Which types of cubic operator raise the lower bound

Example 1: nitroxyl, in 6-31G

Nitroxyl (HNO, SMILES N=O). Its nuclei are fixed at these points, in Å:
N 0.157 0.557 0
O −0.044 −0.627 0
H −0.743 1.12 0
We keep 12 electrons in 18 localized RHF/6-31G orbitals, and freeze 4 core electrons. Filled in Hartree–Fock: 1 = sp(N), 2 = σ(N–O), 3 = πz(N–O), 4 = σ(N–H), 5 = sp(O), 6 = p(O). Empty: 7 = σ*(N–O), 8 = πz*(N–O), 9 = σ*(N–H). Outer (empty, and beyond the valence shells): 10–13 = s, px, py, pz on N; 14–17 = s, px, py, pz on O; 18 = s on H.

H is the Hamiltonian in these orbitals, defined by its integrals rounded to doubles, and E₀ is its lowest singlet energy, in this finite basis and not the continuum. Energies are in millihartree, measured from the Hartree–Fock energy, rounded to −129.71250 hartree. Hartree–Fock means the solution that our iterations reach, which need not be the lowest. Bounds are proved, rounding errors included, and other numbers are only computed. The bounds are rounded outwards, and the windows between them come from the printed numbers, as do percentages. A solve can stop short of its optimum, usually by under 0.1 millihartree, so two solves of the same program can differ slightly.

A lower bound L comes from a semidefinite program that writes H − L as a sum of squares, plus terms that vanish at this electron number and spin. The P, Q and G conditions supply the squares O†O in which O is a sum of terms a_p a_q (P), of terms a†_p a†_q (Q), or of terms a†_p a_q and a constant (G). The T2′ condition supplies (C + u)†(C + u) + (C + v)(C + v)†, whose three-body parts cancel. Here C is a sum of cubic terms a†_p a_q a_r, and u and v are sums of single annihilators. We use the doublet part of T2′, in which C has spin ½ and is a sum of terms E_pq a_r, where E_pq = a†_p↑ a_q↑ + a†_p↓ a_q↓. The dual program minimizes the energy over one- and two-electron density matrices that give the vanishing terms a zero mean and no allowed square a negative one. No real state need have these relaxed density matrices. A square's mean is a quadratic form in its coefficients, so each condition says that this form's matrix has no negative eigenvalue. To write it, we normal-order the terms with respect to Hartree–Fock, and count distinct products of spin-orbital operators as orthonormal.

An upper bound comes from a trial state, for which we try two or more choices of orbitals and starting point, suggested by a rough solve with T2′, and keep the most promising. Apart from the bound, we compute the state's second-order perturbation correction, from a random sample of its terms if there are too many to sum.

A selected-CI trial state of about 1.9 million determinants in localized orbitals gives E₀ ≤ −257.2, and second-order perturbation theory would lower its energy by 0.07. P, Q and G give E₀ ≥ −317.4, so the window between the bounds is 60.2 wide.

The whole T2′ matrix has rows for 18³ = 5832 index triples pqr. It gives E₀ ≥ −259.3, a window of 2.1. We now build it up by type, with u and v ranging over all orbitals. We sort the orbitals into classes: π = 3 (filled π); Π = 8 (empty π); f = 1, 2, 4–6 (other filled); e = 7, 9–18 (other empty). A pattern such as e†πe stands for the terms a†_p a_q a_r with p in e, one of q and r in π and the other in e, and ∗ is any orbital. Each round tries adding each of several patterns, and keeps the one that gains most per new triple. We stop after 11 rounds, or sooner if we have 94% of the whole matrix's gain or fewer than three candidates.

Before trying a change, we find the lowest and the fifth-lowest eigenvalue of the enlarged T2′ matrix at the present relaxed density matrices, in thousandths. A negative eigenvalue is a violation, and any above −0.05 is shown as 0.

We consider the patterns with at most one ∗. A round's candidates are all those that would add something, counting as one any that would add the same triples. If that makes 20 or more, we cut them down to those that would add at least 10% to our triples. If there are more than twelve candidates, we make a quick estimate of the lowest eigenvalue with each, and try the seven with the lowest ratio of that to (new triples)^0.6, and four others at random.

Round 1. We try 11 of the 66 candidates.
pattern | new triples | lowest eigenvalue | fifth
π†πe | 22 | 0 | 0
π†fe | 110 | −3.3 | 0
Π†Πe | 22 | 0 | 0
f†πΠ | 10 | −1.6 | 0
f†Πf | 50 | −3.5 | 0
f†ff | 125 | −3.4 | −0.6
e†πe | 242 | −1.1 | 0
e†fe | 1210 | −5.3 | −2.9
∗†πΠ | 36 | −1.7 | 0
∗†Πf | 180 | −4.0 | 0
∗†ff | 450 | −6.6 | −1.8
Gains (here and below, from the unrounded bounds), largest first: e†fe 4.5, ∗†ff 2.2, ∗†Πf 0.13, π†fe 0.12, f†Πf 0.10, f†ff 0.09, ∗†πΠ 0.03, f†πΠ 0.02, e†πe 0.02, π†πe 0.00, Π†Πe 0.00.
We add ∗†ff, which makes 450 triples and gives E₀ ≥ −315.3, a window of 58.1.

Round 2, with ∗†ff. We try 11 of the 34 candidates.
pattern | new triples | lowest eigenvalue | fifth
π†fe | 110 | −4.3 | −0.7
π†f∗ | 130 | −6.4 | −3.0
Π†fe | 110 | −4.5 | −0.8
Π†f∗ | 130 | −9.8 | −2.3
Π†ee | 121 | −0.2 | 0
f†πf | 50 | 0 | 0
f†Πf | 50 | −4.4 | 0
∗†πf | 180 | −10.1 | −1.7
∗†πe | 396 | −3.7 | −2.1
∗†Πf | 180 | −7.0 | −1.8
∗†Πe | 396 | −3.3 | −1.0
Gains, largest first: ∗†πf 10.4, Π†f∗ 6.7, ∗†Πf 4.3, π†f∗ 4.1, ∗†πe 3.1, ∗†Πe 1.8, π†fe 0.49, Π†fe 0.45, f†Πf 0.17, Π†ee 0.07, f†πf 0.00.
We add ∗†πf, which makes 630 triples and gives E₀ ≥ −304.9, a window of 47.7.

Round 3, with ∗†ff and ∗†πf. We try 11 of the 30 candidates.
pattern | new triples | lowest eigenvalue | fifth
π†fe | 110 | −3.5 | −0.1
π†f∗ | 120 | −3.9 | −1.2
Π†e∗ | 275 | −4.1 | −1.9
f†π∗ | 125 | −2.8 | −0.7
f†Π∗ | 175 | −5.7 | −3.0
f†fe | 550 | −7.2 | −3.7
f†f∗ | 600 | −7.2 | −4.0
e†Πf | 110 | −3.8 | −1.1
e†f∗ | 1320 | −7.6 | −5.4
∗†Πf | 180 | −5.9 | −4.0
∗†Πe | 396 | −3.0 | −1.3
Gains, largest first: e†f∗ 15.6, f†f∗ 7.3, f†fe 6.9, ∗†Πf 4.3, e†Πf 2.8, Π†e∗ 2.5, ∗†Πe 1.8, f†Π∗ 1.4, π†f∗ 0.80, f†π∗ 0.72, π†fe 0.26.
We add e†Πf, which makes 740 triples and gives E₀ ≥ −302.1, a window of 44.9.

Round 4, with ∗†ff, ∗†πf and e†Πf. We try 11 of the 27 candidates.
pattern | new triples | lowest eigenvalue | fifth
π†fe | 110 | −3.3 | −0.3
π†f∗ | 120 | −3.3 | −1.1
π†ee | 121 | −0.5 | −0.1
Π†fe | 110 | −2.6 | −1.0
f†Πe | 110 | −3.0 | −0.4
f†Π∗ | 175 | −6.0 | −3.5
f†fe | 550 | −7.2 | −3.6
f†e∗ | 1375 | −8.9 | −5.4
e†πe | 242 | −4.5 | −1.4
e†π∗ | 275 | −4.7 | −2.1
∗†Πe | 396 | −3.2 | −1.8
Gains, largest first: f†e∗ 10.2, f†fe 6.9, e†π∗ 4.9, ∗†Πe 2.2, e†πe 1.9, f†Π∗ 1.8, π†f∗ 0.74, Π†fe 0.44, π†fe 0.33, f†Πe 0.23, π†ee 0.10.
We add e†π∗, which makes 1015 triples and gives E₀ ≥ −297.3, a window of 40.1.

Round 5, with ∗†ff, ∗†πf, e†Πf and e†π∗. We try 11 of the 25 candidates.
pattern | new triples | lowest eigenvalue | fifth
π†fe | 110 | −1.1 | −0.2
π†f∗ | 120 | −3.5 | −0.7
π†ee | 121 | −0.5 | −0.1
π†e∗ | 275 | −2.8 | −0.9
Π†fe | 110 | −2.6 | −1.1
f†π∗ | 125 | −3.2 | −0.8
f†Πe | 110 | −3.0 | −1.2
f†Π∗ | 175 | −5.1 | −3.2
f†fe | 550 | −6.4 | −3.4
e†Π∗ | 253 | −3.3 | −1.1
∗†πe | 154 | −3.4 | −0.9
Gains, largest first: f†fe 6.5, f†Π∗ 3.7, ∗†πe 2.9, π†e∗ 2.1, e†Π∗ 1.7, f†π∗ 1.2, f†Πe 1.1, Π†fe 0.91, π†f∗ 0.81, π†fe 0.31, π†ee 0.30.
We add f†Π∗, which makes 1190 triples and gives E₀ ≥ −293.6, a window of 36.4.

Round 6, with ∗†ff, ∗†πf, e†Πf, e†π∗ and f†Π∗. We try 11 of the 18 candidates.
pattern | new triples | lowest eigenvalue | fifth
π†f∗ | 120 | −1.7 | −0.4
Π†f∗ | 120 | −2.3 | −1.1
Π†ee | 121 | −0.2 | −0.1
Π†e∗ | 275 | −3.6 | −1.8
f†fe | 550 | −5.8 | −2.7
f†e∗ | 1265 | −7.3 | −3.8
e†Πe | 242 | −4.7 | −1.6
e†Π∗ | 253 | −4.7 | −2.2
∗†πe | 154 | −3.3 | −1.5
∗†Πe | 286 | −4.7 | −1.9
∗†ee | 2178 | −7.1 | −3.0
Gains, largest first: f†e∗ 10.1, ∗†ee 9.7, f†fe 6.1, Π†e∗ 4.4, ∗†Πe 4.4, ∗†πe 3.7, e†Π∗ 3.5, e†Πe 2.9, Π†f∗ 1.2, π†f∗ 0.65, Π†ee 0.26.
We add ∗†πe, which makes 1344 triples and gives E₀ ≥ −289.9, a window of 32.7.

Round 7, with ∗†ff, ∗†πf, e†Πf, e†π∗, f†Π∗ and ∗†πe. We try 11 of the 13 candidates.
pattern | new triples | lowest eigenvalue | fifth
π†e∗ | 253 | −1.4 | −0.6
Π†e∗ | 253 | −1.6 | −0.8
f†fe | 550 | −4.9 | −2.0
f†ee | 605 | −5.6 | −0.9
f†e∗ | 1155 | −6.9 | −3.5
e†Πe | 242 | −3.8 | −1.7
e†Π∗ | 253 | −3.8 | −2.1
e†fe | 1210 | −5.5 | −3.6
e†e∗ | 2783 | −6.7 | −4.7
∗†Πe | 286 | −3.8 | −2.0
∗†fe | 1980 | −7.3 | −5.0
Gains, largest first: ∗†fe 18.5, e†e∗ 18.3, e†fe 13.5, f†e∗ 10.5, f†ee 5.6, f†fe 5.5, ∗†Πe 3.9, e†Π∗ 3.5, e†Πe 3.0, Π†e∗ 1.6, π†e∗ 1.5.
We add e†Π∗, which makes 1597 triples and gives E₀ ≥ −286.4, a window of 29.2.

Round 8, with ∗†ff, ∗†πf, e†Πf, e†π∗, f†Π∗, ∗†πe and e†Π∗.
pattern | new triples | lowest eigenvalue | fifth
π†e∗ | 253 | −1.0 | −0.4
Π†e∗ | 253 | −1.1 | −0.5
f†fe | 550 | −4.4 | −1.9
f†ee | 605 | −5.0 | −0.8
f†e∗ | 1155 | −6.2 | −3.1
e†fe | 1210 | −4.7 | −3.3
e†ee | 1331 | −3.6 | −1.2
e†e∗ | 2541 | −6.0 | −4.1
∗†fe | 1980 | −6.5 | −4.6
∗†ee | 2178 | −6.6 | −3.6
Gains, largest first: ∗†fe 17.6, e†e∗ 15.4, e†fe 13.3, ∗†ee 11.0, f†e∗ 9.9, f†ee 5.3, f†fe 5.2, e†ee 3.6, π†e∗ 1.4, Π†e∗ 1.4.
We add e†fe, which makes 2807 triples and gives E₀ ≥ −273.1, a window of 15.9.

Round 9, with ∗†ff, ∗†πf, e†Πf, e†π∗, f†Π∗, ∗†πe, e†Π∗ and e†fe.
pattern | new triples | lowest eigenvalue | fifth
f†fe | 550 | −3.1 | −0.9
f†ee | 605 | −4.2 | −1.0
f†e∗ | 1155 | −5.1 | −2.0
e†ee | 1331 | −3.3 | −0.7
∗†fe | 770 | −3.1 | −0.9
∗†ee | 2178 | −5.3 | −2.1
Gains, largest first: f†e∗ 6.4, ∗†ee 6.0, ∗†fe 4.3, f†ee 3.8, f†fe 3.6, e†ee 2.1.
We add f†fe, which makes 3357 triples and gives E₀ ≥ −269.5, a window of 12.3.

Round 10, with ∗†ff, ∗†πf, e†Πf, e†π∗, f†Π∗, ∗†πe, e†Π∗, e†fe and f†fe.
pattern | new triples | lowest eigenvalue | fifth
f†ee | 605 | −1.5 | −0.4
e†ee | 1331 | −1.5 | −0.5
∗†ee | 2178 | −2.0 | −1.0
Gains, largest first: ∗†ee 4.9, f†ee 2.8, e†ee 1.6.
We add f†ee, which makes 3962 triples and gives E₀ ≥ −266.7, a window of 9.5.

So 68% of the triples gain 50.7 of the possible 58.1, or 87%.

Example 2: hydroxylamine with the three bonds at N each 16° out of plane, in 6-31G

The definitions and methods carry over from above, with every symbol now referring to this example.

Hydroxylamine (H₃NO, SMILES NO), with the three bonds at N each 16° out of plane. Its nuclei are fixed at these points, in Å:
N −0.644 0.239 0
O 0.692 −0.273 0
H3 −1.146 0.001 0.855
H4 −1.146 0.001 −0.855
H5 1.261 0.508 0
We keep 14 electrons in 22 localized RHF/6-31G orbitals, and freeze 4 core electrons. Filled in Hartree–Fock: 1 = sp(N), 2 = σ(N–O), 3 = σ(N–H3), 4 = σ(N–H4), 5 = sp(O), 6 = pz(O), 7 = σ(O–H5). Empty: 8 = σ*(N–O), 9 = σ*(N–H3), 10 = σ*(N–H4), 11 = σ*(O–H5). Outer (empty, and beyond the valence shells): 12–15 = s, px, py, pz on N; 16–19 = s, px, py, pz on O; 20 = s on H3; 21 = s on H4; 22 = s on H5.

Energies are in millihartree, measured from the Hartree–Fock energy, rounded to −130.92177 hartree.

A selected-CI trial state of about 1 million determinants in localized orbitals gives E₀ ≤ −254.8, and second-order perturbation theory would lower its energy by 0.73. P, Q and G give E₀ ≥ −312.2, so the window between the bounds is 57.4 wide.

The whole T2′ matrix has rows for 22³ = 10648 index triples pqr. It gives E₀ ≥ −257.1, a window of 2.3. We now build it up by type, with u and v ranging over all orbitals. We sort the orbitals into classes: c = 2, 8 (most correlated, with an occupation in the trial state more than 0.04 from Hartree–Fock's); f = 1, 3–7 (other filled); e = 9–11 (other empty valence); o = 12–22 (outer). A pattern such as o†co stands for the terms a†_p a_q a_r with p in o, one of q and r in c and the other in o, and ∗ is any orbital.

We consider the patterns with at most one ∗. A round's candidates are those that hold under 45% of all triples and would add something, counting as one any that would add the same triples. If that makes 20 or more, we cut them down to those that would add at least 10% to our triples, or at least 2% of all triples.

Round 1. We try 11 of the 66 candidates.
pattern | new triples | lowest eigenvalue | fifth
c†f∗ | 456 | −3.0 | −1.2
c†e∗ | 246 | −1.3 | −0.1
f†c∗ | 504 | −3.2 | −1.4
f†ff | 216 | −2.1 | −0.5
f†fe | 216 | −2.7 | −0.8
f†f∗ | 1368 | −5.6 | −3.4
f†o∗ | 2178 | −2.0 | −1.2
e†c∗ | 252 | −0.6 | 0
e†ee | 27 | 0 | 0
∗†ff | 792 | −5.4 | −1.9
∗†fe | 792 | −4.3 | −2.1
Gains (here and below, from the unrounded bounds), largest first: ∗†ff 2.9, f†f∗ 2.2, ∗†fe 0.60, c†f∗ 0.42, f†o∗ 0.29, f†c∗ 0.15, f†fe 0.15, c†e∗ 0.09, f†ff 0.02, e†c∗ 0.00, e†ee 0.00.
We add ∗†ff, which makes 792 triples and gives E₀ ≥ −309.3, a window of 54.5.

Round 2, with ∗†ff. We try 11 of the 48 candidates.
pattern | new triples | lowest eigenvalue | fifth
c†c∗ | 168 | −8.5 | −3.5
c†o∗ | 726 | −2.6 | −1.4
f†cf | 144 | −3.1 | −1.4
f†c∗ | 504 | −8.1 | −3.0
f†fe | 216 | −4.4 | −2.5
e†c∗ | 252 | −4.7 | −1.4
e†fo | 396 | −2.0 | −0.8
∗†cc | 88 | −7.8 | −1.0
∗†cf | 528 | −9.1 | −4.3
∗†ce | 264 | −6.1 | −2.8
∗†fe | 792 | −5.8 | −3.9
Gains, largest first: ∗†cf 15.5, c†c∗ 7.4, ∗†fe 5.5, f†c∗ 3.6, e†c∗ 3.1, f†fe 2.7, ∗†ce 2.6, ∗†cc 2.1, c†o∗ 1.8, f†cf 0.89, e†fo 0.51.
We add c†c∗, which makes 960 triples and gives E₀ ≥ −301.9, a window of 47.1.

Round 3, with ∗†ff and c†c∗. We try 11 of the 45 candidates.
pattern | new triples | lowest eigenvalue | fifth
c†f∗ | 336 | −3.1 | −2.1
c†e∗ | 222 | −3.4 | −2.2
f†cf | 144 | −3.5 | −0.8
f†c∗ | 504 | −7.4 | −2.4
f†fe | 216 | −3.1 | −1.8
f†fo | 792 | −1.7 | −1.0
e†c∗ | 252 | −4.2 | −1.6
e†fe | 108 | −2.4 | −1.2
o†cf | 264 | −2.1 | −1.5
o†e∗ | 1353 | −2.8 | −2.2
∗†cf | 480 | −8.8 | −3.0
Gains, largest first: ∗†cf 13.5, o†cf 6.4, f†c∗ 5.5, o†e∗ 5.5, e†c∗ 4.7, c†f∗ 2.7, f†fo 2.6, f†fe 2.3, c†e∗ 2.0, e†fe 1.7, f†cf 1.6.
We add ∗†cf, which makes 1440 triples and gives E₀ ≥ −288.4, a window of 33.6.

Round 4, with ∗†ff, c†c∗ and ∗†cf. We try 11 of the 37 candidates.
pattern | new triples | lowest eigenvalue | fifth
c†f∗ | 336 | −3.0 | −1.3
c†e∗ | 222 | −2.6 | −0.8
c†oo | 242 | −1.3 | −0.1
f†fe | 216 | −4.0 | −1.8
f†e∗ | 738 | −5.3 | −2.9
e†fo | 396 | −2.5 | −1.3
e†f∗ | 504 | −4.0 | −2.2
∗†fe | 792 | −5.4 | −3.3
∗†ee | 198 | −2.6 | −1.6
∗†eo | 1452 | −2.7 | −1.8
∗†oo | 2662 | −3.2 | −1.4
Gains, largest first: ∗†fe 7.3, f†e∗ 6.2, e†f∗ 5.5, ∗†oo 4.4, ∗†eo 3.0, c†f∗ 2.5, e†fo 2.2, f†fe 2.0, ∗†ee 1.6, c†e∗ 1.5, c†oo 0.71.
We add e†f∗, which makes 1944 triples and gives E₀ ≥ −282.9, a window of 28.1.

Round 5, with ∗†ff, c†c∗, ∗†cf and e†f∗. We try 11 of the 34 candidates.
pattern | new triples | lowest eigenvalue | fifth
c†fo | 264 | −1.4 | −0.4
c†f∗ | 336 | −2.6 | −0.8
f†c∗ | 360 | −2.9 | −0.8
f†fe | 216 | −3.5 | −0.6
f†e∗ | 738 | −4.6 | −2.4
e†e∗ | 261 | −2.5 | −1.0
e†oo | 363 | −0.4 | −0.3
e†o∗ | 693 | −1.3 | −0.8
∗†ce | 240 | −2.1 | −1.1
∗†ee | 198 | −2.3 | −1.4
∗†eo | 1452 | −3.0 | −1.3
Gains, largest first: f†e∗ 5.3, f†c∗ 4.1, ∗†eo 2.8, c†f∗ 2.5, ∗†ce 2.3, e†o∗ 1.9, f†fe 1.8, ∗†ee 1.6, c†fo 1.3, e†e∗ 1.3, e†oo 0.68.
We add f†c∗, which makes 2304 triples and gives E₀ ≥ −278.9, a window of 24.1.

Round 6, with ∗†ff, c†c∗, ∗†cf, e†f∗ and f†c∗. We try 11 of the 29 candidates.
pattern | new triples | lowest eigenvalue | fifth
c†f∗ | 336 | −1.8 | −0.5
c†e∗ | 222 | −1.4 | −0.4
f†fe | 216 | −2.6 | −0.5
f†e∗ | 666 | −3.1 | −1.8
e†e∗ | 261 | −2.1 | −0.8
e†o∗ | 693 | −1.0 | −0.8
o†c∗ | 660 | −2.7 | −1.2
o†oo | 1331 | −1.4 | −0.6
∗†co | 616 | −1.5 | −1.1
∗†fe | 684 | −2.8 | −1.8
∗†oo | 2662 | −2.7 | −1.5
Gains, largest first: ∗†oo 6.5, o†c∗ 5.1, ∗†fe 4.6, f†e∗ 3.9, ∗†co 2.9, o†oo 2.7, e†o∗ 1.8, c†f∗ 1.6, f†fe 1.6, c†e∗ 1.2, e†e∗ 1.2.
We add o†c∗, which makes 2964 triples and gives E₀ ≥ −273.8, a window of 19.0.

Round 7, with ∗†ff, c†c∗, ∗†cf, e†f∗, f†c∗ and o†c∗. We try 11 of the 26 candidates.
pattern | new triples | lowest eigenvalue | fifth
c†e∗ | 222 | −1.5 | −0.3
c†oo | 242 | −0.1 | 0
f†fe | 216 | −1.9 | −0.4
f†f∗ | 1008 | −2.6 | −1.2
f†e∗ | 666 | −2.6 | −1.3
f†o∗ | 1914 | −1.8 | −1.1
e†e∗ | 261 | −1.6 | −0.7
o†fe | 396 | −1.5 | −1.0
o†f∗ | 1848 | −2.5 | −2.0
∗†fe | 684 | −2.2 | −1.5
∗†fo | 2508 | −2.4 | −1.7
Gains, largest first: o†f∗ 8.7, ∗†fo 7.4, f†o∗ 5.9, ∗†fe 4.6, f†f∗ 3.9, f†e∗ 3.7, o†fe 3.0, f†fe 1.6, e†e∗ 1.6, c†e∗ 1.2, c†oo 0.23.
We add o†fe, which makes 3360 triples and gives E₀ ≥ −270.8, a window of 16.0.

Round 8, with ∗†ff, c†c∗, ∗†cf, e†f∗, f†c∗, o†c∗ and o†fe. We try 11 of the 24 candidates.
pattern | new triples | lowest eigenvalue | fifth
c†fo | 264 | −0.4 | −0.1
c†f∗ | 336 | −1.1 | −0.2
c†e∗ | 222 | −1.2 | −0.1
f†fe | 216 | −1.1 | −0.2
f†e∗ | 666 | −2.0 | −1.0
f†oo | 726 | −1.2 | −0.5
e†e∗ | 261 | −0.9 | −0.6
o†eo | 726 | −1.5 | −0.5
o†e∗ | 825 | −1.7 | −0.6
o†o∗ | 3509 | −2.5 | −1.9
∗†fe | 288 | −1.2 | −0.4
Gains, largest first: o†o∗ 7.1, f†e∗ 2.9, f†oo 2.3, ∗†fe 1.6, e†e∗ 1.5, f†fe 1.3, o†e∗ 1.1, c†f∗ 0.97, c†e∗ 0.97, o†eo 0.85, c†fo 0.58.
We add f†fe, which makes 3576 triples and gives E₀ ≥ −269.5, a window of 14.7.

Round 9, with ∗†ff, c†c∗, ∗†cf, e†f∗, f†c∗, o†c∗, o†fe and f†fe. We try 11 of the 21 candidates.
pattern | new triples | lowest eigenvalue | fifth
c†fo | 264 | −0.4 | −0.1
c†f∗ | 336 | −1.0 | −0.2
c†e∗ | 222 | −1.0 | −0.1
f†fo | 792 | −1.0 | −0.4
f†e∗ | 450 | −0.7 | −0.4
f†oo | 726 | −1.1 | −0.5
e†e∗ | 261 | −0.7 | −0.3
e†oo | 363 | −0.1 | 0
o†fo | 1452 | −2.0 | −1.5
o†e∗ | 825 | −1.0 | −0.8
∗†fo | 2508 | −2.2 | −1.7
Gains, largest first: ∗†fo 7.1, o†fo 5.6, f†fo 2.1, f†oo 2.1, f†e∗ 1.5, o†e∗ 1.5, e†e∗ 1.1, c†f∗ 0.89, c†e∗ 0.87, c†fo 0.55, e†oo 0.22.
We add e†e∗, which makes 3837 triples and gives E₀ ≥ −268.4, a window of 13.6.

Round 10, with ∗†ff, c†c∗, ∗†cf, e†f∗, f†c∗, o†c∗, o†fe, f†fe and e†e∗. We try 11 of the 20 candidates.
pattern | new triples | lowest eigenvalue | fifth
c†f∗ | 336 | −1.1 | −0.2
c†e∗ | 222 | −0.9 | −0.2
f†fo | 792 | −0.9 | −0.4
f†oo | 726 | −1.0 | −0.4
e†oo | 363 | −0.1 | 0
e†o∗ | 495 | −0.3 | −0.1
o†fo | 1452 | −1.9 | −1.3
o†eo | 726 | −0.9 | −0.5
o†e∗ | 825 | −0.9 | −0.8
∗†fo | 2508 | −2.1 | −1.6
∗†oo | 2662 | −1.6 | −0.8
Gains, largest first: ∗†fo 6.8, o†fo 5.3, ∗†oo 3.7, f†fo 2.1, f†oo 2.0, o†e∗ 1.5, o†eo 1.1, c†f∗ 0.84, c†e∗ 0.80, e†o∗ 0.60, e†oo 0.18.
We add o†fo, which makes 5289 triples and gives E₀ ≥ −263.1, a window of 8.3.

Round 11, with ∗†ff, c†c∗, ∗†cf, e†f∗, f†c∗, o†c∗, o†fe, f†fe, e†e∗ and o†fo. We try 11 of the 19 candidates.
pattern | new triples | lowest eigenvalue | fifth
c†e∗ | 222 | −0.8 | −0.1
c†oo | 242 | −0.1 | 0
f†e∗ | 450 | −0.8 | −0.4
f†oo | 726 | −0.5 | −0.2
f†o∗ | 1914 | −0.7 | −0.5
e†oo | 363 | 0 | 0
e†o∗ | 495 | −0.3 | −0.1
o†e∗ | 825 | −0.5 | −0.3
o†oo | 1331 | −0.6 | −0.3
o†o∗ | 2057 | −0.8 | −0.4
∗†eo | 1254 | −0.5 | −0.3
Gains, largest first: f†o∗ 2.6, f†e∗ 1.9, ∗†eo 1.4, o†o∗ 1.1, f†oo 0.97, c†e∗ 0.85, o†oo 0.72, o†e∗ 0.71, e†o∗ 0.43, c†oo 0.15, e†oo 0.13.
We add f†e∗, which makes 5739 triples and gives E₀ ≥ −261.2, a window of 6.4.

So 54% of the triples gain 51.0 of the possible 55.1, or 93%.